Linear HeHHe⁴⁺ along a magnetic field of 2.4e10 T

Nuclei of charges 2, 1 and 2 are fixed on the z axis at −0.2, 0 and 0.2, at distances r₁, r₂ and r₃ from the electron. In atomic units the nonrelativistic electron has H = ½(p + A)² − 50000 − 2/r₁ − 1/r₂ − 2/r₃, with A = 50000(−y, x, 0), so B = 100000, and the lowest Landau level is at 0. In the 3D continuum, enclose E, the lowest level with L_z = −2.

Bounds, including those on constants and percentages, are rounded outwards (lower ones down, upper ones up), as are the least and greatest depths. Gaps and percentages come from the printed numbers.

A share 0.0043 of p²/2 holds the united charge's level n = 3 at −(25/18)/0.0043, and lowers the Landau level by 150000(1 − √0.9957) ≈ 323, so E ≥ −646.

The Landau level n costs 100000n. Let Vₙ(z) be the attraction's element between levels 0 and n. A unit charge at the origin has V₀ = √50000·[(3 − 4ζ² + 4ζ⁴)g + 6ζ − 4ζ³]/8, with ζ = √50000·|z| and g = √π exp(ζ²) erfc ζ. That peaks at (3/8)√(50000π) ≤ 148.7, where (Vₙ/V₀)² = 1/12, 3/128 and 5/512 for n = 1, 2, 3, and falls as 1/|z| − 0.00003/|z|³. On n ≥ 1, a computed matrix norm gives 1/r ≤ 0.53n√B, so the attraction uses at most 5·0.53/√100000 ≤ 0.0084 of those levels' cost. Completing the square on them puts E between the lowest levels of the 1D wells V₀ (of all the nuclei) and
  W = V₀ + Y/0.9916,  Y = Σ Vₙχₙ over all n ≥ 1.
Freezing z gives χₙ = Vₙ/(100000n), and Schur's test allows the smoothed χₙ = (100000n + ½p_z²)⁻¹Vₙ. The table's Y is summed from unrounded Vₙ.
z | axial attraction | V₀ | V₁ | V₂ | frozen Y | smoothed Y
0 | ∞ | 169 | 42.9 | 23 | 0.022 | 0.018
0.1 | 36.7 | 36.6 | 0.0526 | 2.2e-4 | 2.8e-8 | 2.8e-8
0.2 | ∞ | 307 | 85.8 | 46 | 0.089 | 0.073
0.202 | 1010 | 290 | 72.6 | 35 | 0.061 | 0.054
0.204 | 510 | 257 | 51.1 | 20 | 0.029 | 0.029
0.208 | 260 | 194 | 22.9 | 5.8 | 0.0054 | 0.0063
0.216 | 134 | 122 | 5.76 | 0.65 | 3.3e-4 | 3.9e-4
0.24 | 58.7 | 57.8 | 0.505 | 0.012 | 2.6e-6 | 2.6e-6
0.36 | 18.8 | 18.8 | 0.00899 | 1.4e-5 | 8.1e-10 | 8.1e-10

The nodes of u″ = −q²u, q² = 2(depth + ε), count the levels below ε. Take ε = −94.2 with the frozen W's greatest depth in each step, and ε = −47.8 with V₀'s least. Start from u′(0) = 0, by symmetry, and carry q and u′/u unrounded.
z | greatest | q | final u′/u | least | q | final u′/u
0 to 0.02 | 169 | 12.2 | −3.05 | 66.7 | 6.15 | −0.760
0.02 to 0.06 | 67 | 7.38i | −1.06 | 38.4 | 4.34i | −0.0158
0.06 to 0.15 | 52 | 9.19i | 5.61 | 36 | 4.86i | 1.99
0.15 to 0.18 | 105 | 4.65 | 4.24 | 51.8 | 2.83 | 1.65
0.18 to 0.188 | 153 | 10.8 | 3.19 | 104 | 10.6 | 0.735
0.188 to 0.196 | 258 | 18.1 | 0.537 | 151 | 14.4 | −0.918
0.196 to 0.204 | 308 | 20.7 | −2.90 | 256 | 20.4 | −4.31
0.204 to 0.212 | 258 | 18.1 | −5.67 | 150 | 14.3 | −6.17
0.212 to 0.23 | 152 | 10.8 | −8.68 | 73.5 | 7.17 | −7.99
0.23 to 0.26 | 73.8 | 6.39i | −10.1 | 41.2 | 3.63i | −9.98
Beyond 0.26 the depths 41.4 and 0 add a node if u′/u < −10.3 and −9.78. With 0 and 1 nodes in z > 0, −94.2 ≤ E ≤ −47.8.

With fine steps, and χ₁ to χ_N smoothed and used in the trial f(z)(|0⟩ + Σχₙ|n⟩):
N | lower | upper | gap/binding | seconds
0 | −67.1437 | −67.1359 | 0.012% | 0.8
1 | −67.1435 | −67.1387 | 0.0071% | 0.9
3 | −67.1435 | −67.1391 | 0.0066% | 0.9
10 | −67.1435 | −67.1391 | 0.0066% | 0.9
Relative gaps use the electron's binding energy at the best upper bound, 67.1391, or about 1830 eV. The adiabatic approximation, which keeps V₀ alone, has its level between −67.1402 and −67.1359. So the fine steps account for a gap of at most 0.0065%, and that approximation misses at most 0.012% of the binding. The binding energy is overstated 9.6 times by the shared kinetic energy.

The adiabatic state has ⟨V₀⟩ ≈ 80.3 and √⟨z²⟩ ≈ 0.184 (uncertified), and rms distance from the axis √(6/100000) ≈ 0.00775.

At spacing R the nuclei repel with 6/R:
R | E from | to | total from | to
0.05 | −129.096 | −129.088 | −9.096 | −9.088
0.1 | −95.053 | −95.046 | −35.053 | −35.046
0.15 | −77.319 | −77.313 | −37.319 | −37.313
0.2 | −67.144 | −67.139 | −37.144 | −37.139
0.3 | −57.523 | −57.518 | −37.523 | −37.518
0.4 | −54.162 | −54.157 | −39.162 | −39.157
0.8 | −51.166 | −51.160 | −43.666 | −43.660
So among equal spacings the total has a local minimum between R = 0.1 and 0.2. A lone He⁺ with L_z = −2 has its lowest level between −48.646 and −48.641, below every total here.